A ground-state bootstrap for a spin-½ chain with XXZ, ZXX, ZZ and X terms

Each site n ∈ ℤ has a spin ½, with Pauli matrices Xₙ, Yₙ, Zₙ, and

H = Σₙ [−XₙXₙ₊₁Zₙ₊₂ − ZₙXₙ₊₁Xₙ₊₂ + ZₙZₙ₊₁ + 0.5 Xₙ].

Without a trial state, bound ⟨XₙXₙ₊₁⟩ and the energy per site, e, in every translation-invariant ground state.

Bounds are rounded outwards (lower ones down, upper ones up). Widths and percentages come from the printed bounds.

A ground state is stationary and no local operator A can lower its energy, so ⟨[H, A]⟩ = 0 and ⟨A†[H, A]⟩ ≥ 0. Here

[H, Xₙ] = 2i(Zₙ₋₁Yₙ + YₙZₙ₊₁ − Xₙ₋₂Xₙ₋₁Yₙ − YₙXₙ₊₁Xₙ₊₂),
[H, Yₙ] = 2i(0.5Zₙ − Zₙ₋₁Xₙ − XₙZₙ₊₁ + Xₙ₋₂Xₙ₋₁Xₙ − Zₙ₋₂Xₙ₋₁Zₙ − Xₙ₋₁ZₙZₙ₊₁ − Zₙ₋₁ZₙXₙ₊₁ + XₙXₙ₊₁Xₙ₊₂ − ZₙXₙ₊₁Zₙ₊₂),
[H, Zₙ] = 2i(−0.5Yₙ + Zₙ₋₂Xₙ₋₁Yₙ + Xₙ₋₁YₙZₙ₊₁ + Zₙ₋₁YₙXₙ₊₁ + YₙXₙ₊₁Zₙ₊₂).

A semidefinite program over locally translation-invariant density matrices on four spins gives only ⟨XₙXₙ₊₁⟩ ≥ −1. Each line adds one equation, or the real part of one inequality, rescaled and with its strings translated to the origin. It was picked for its gain and brevity, from up to 12 violated ones tried at that step. Its value at the previous optimum and the program's new bound follow.
- A = X₁Y₂: ⟨X₁Z₂ − 2Z₁Z₂ + 2X₁X₃ − 2Z₁Z₃ − 2X₁X₂Z₃ + 2Z₁Y₂Y₃ + 2X₁X₂X₃X₄ − 2X₁X₂Y₃Y₄ − 2X₁Z₂X₃Z₄⟩ = 0 (was 4.00), and now ⟨XₙXₙ₊₁⟩ ≥ −0.819.
- A = 2X₁ − X₂ + 2iZ₁Y₂: ⟨4X₁ − 8X₁X₂ + 4Y₁Y₂ + 18Z₁Z₂ + 4Z₁Z₃ − 9X₁X₂Z₃ − 8X₁Z₂X₃ − 17Z₁X₂X₃ − 4Z₁X₃X₄⟩ ≤ −4 (was 4.29), and now ⟨XₙXₙ₊₁⟩ ≥ −0.738.
- A = Y₁: ⟨Z₁ − 2X₁Z₂ − 2Z₁X₂ + 4X₁X₂X₃ − 2X₁Z₂Z₃ − 4Z₁X₂Z₃ − 2Z₁Z₂X₃⟩ = 0 (was −0.25), and now ⟨XₙXₙ₊₁⟩ ≥ −0.733.
- A = Y₁Z₂: ⟨2X₁ + 2X₁Z₂ + Y₁Y₂ − Z₁Z₂ + 2Z₁X₂Z₃ − 2X₁X₂X₃Z₄ − 2Y₁Y₂X₃Z₄ + 2Z₁X₂Z₃Z₄⟩ = 0 (was −0.26), and now ⟨XₙXₙ₊₁⟩ ≥ −0.729.

Starting afresh from ⟨XₙXₙ₊₁⟩ ≤ 1:
- A = X₁Y₂: ⟨X₁Z₂ − 2Z₁Z₂ + 2X₁X₃ − 2Z₁Z₃ − 2X₁X₂Z₃ + 2Z₁Y₂Y₃ + 2X₁X₂X₃X₄ − 2X₁X₂Y₃Y₄ − 2X₁Z₂X₃Z₄⟩ = 0 (was 4.00), and now ⟨XₙXₙ₊₁⟩ ≤ 0.821.
- A = X₁ + X₂ − iZ₁Y₂: ⟨X₁ + 2X₁X₂ − 2Y₁Y₂ + 6Z₁Z₂ + 2Z₁Z₃ − 3X₁X₂Z₃ + 2X₁Z₂X₃ − 5Z₁X₂X₃ − 2Z₁X₃X₄⟩ ≤ −2 (was 0.43), and now ⟨XₙXₙ₊₁⟩ ≤ 0.782.
- A = Z₁Y₂: ⟨2X₁ + Y₁Y₂ + 2Z₁X₂ − Z₁Z₂ + 2Z₁X₂Z₃ − 2Z₁X₂X₃X₄ − 2Z₁X₂Y₃Y₄ + 2Z₁Z₂X₃Z₄⟩ = 0 (was −0.97), and now ⟨XₙXₙ₊₁⟩ ≤ 0.775.
- A = Y₁: ⟨Z₁ − 2X₁Z₂ − 2Z₁X₂ + 4X₁X₂X₃ − 2X₁Z₂Z₃ − 4Z₁X₂Z₃ − 2Z₁Z₂X₃⟩ = 0 (was 0.68), and now ⟨XₙXₙ₊₁⟩ ≤ 0.767.

Starting afresh from e ≤ 2.081:
- A = 3Y₂ + iZ₁X₂: ⟨5X₁ + 20Z₁Z₂ + 6Z₁Z₃ − 28X₁X₂Z₃ + 6Y₁Y₂Z₃ − 30Z₁X₂X₃ + 6Z₁Y₂Y₃ − 6Z₁X₃X₄⟩ ≤ −6 (was 64.62), and now e ≤ 0.329.
- A = X₁ − 2iY₁Z₂: ⟨4X₁ + 10Z₁Z₂ + 4Z₁Z₃ − 13X₁X₂Z₃ − 5Z₁X₂X₃ − 4X₁X₂Z₄⟩ ≤ −4 (was 4.93), and now e ≤ 0.187.
- A = X₁X₂ + 3Y₁Y₂: ⟨9X₁ + 20Z₁Z₂ − 12Z₁Z₃ − 20X₁X₂Z₃ − 20Z₁X₂X₃ + 6X₁X₂Z₄ + 6Z₁X₃X₄⟩ ≤ 0 (was 13.68), and now e ≤ 0.046.

The state may be averaged over complex conjugation and over the Pauli strings that commute with H, which settles many equations. With the remaining ones that fit the window (for single strings A within it), and the inequalities of all A on k adjacent spins, the bounds are as follows. Widths are those of e, relative to the estimate |e| ≈ 1.49128 from the trial state below.

spins | k | equations | ⟨XₙXₙ₊₁⟩ | e | width / |e| | time
3 | 1 | 1 | −0.932 to 0.934 | −2.262 to 0.221 | 167% | 0.04 s
4 | 2 | 5 | −0.629 to 0.661 | −1.717 to −0.326 | 93% | 0.09 s
5 | 3 | 22 | −0.457 to 0.555 | −1.560 to −0.840 | 48% | 1 s
6 | 3 | 94 | −0.411 to 0.521 | −1.516 to −0.880 | 43% | 25 s

A matrix-product state of bond dimension 32 has ⟨XₙXₙ₊₁⟩ = 0.4544 and proves e ≤ −1.49128. On five spins:

conditions | ⟨XₙXₙ₊₁⟩
equations only | −0.700 to 0.709
equations, k = 1 | −0.692 to 0.709
equations, k = 2 | −0.547 to 0.580
equations, k = 3 | −0.457 to 0.555
e ≤ −1.49128 only | −0.209 to 0.638
equations, k = 3, e ≤ −1.49128 | −0.129 to 0.507

On five spins positivity alone gives e ≥ −1.560, and commutators add nothing to these digits. Without a trial state, the best bounds are −0.411 ≤ ⟨XₙXₙ₊₁⟩ ≤ 0.521 and −1.516 ≤ e ≤ −0.880. They come from the first table's row for six spins. The programs' certificates are not printed.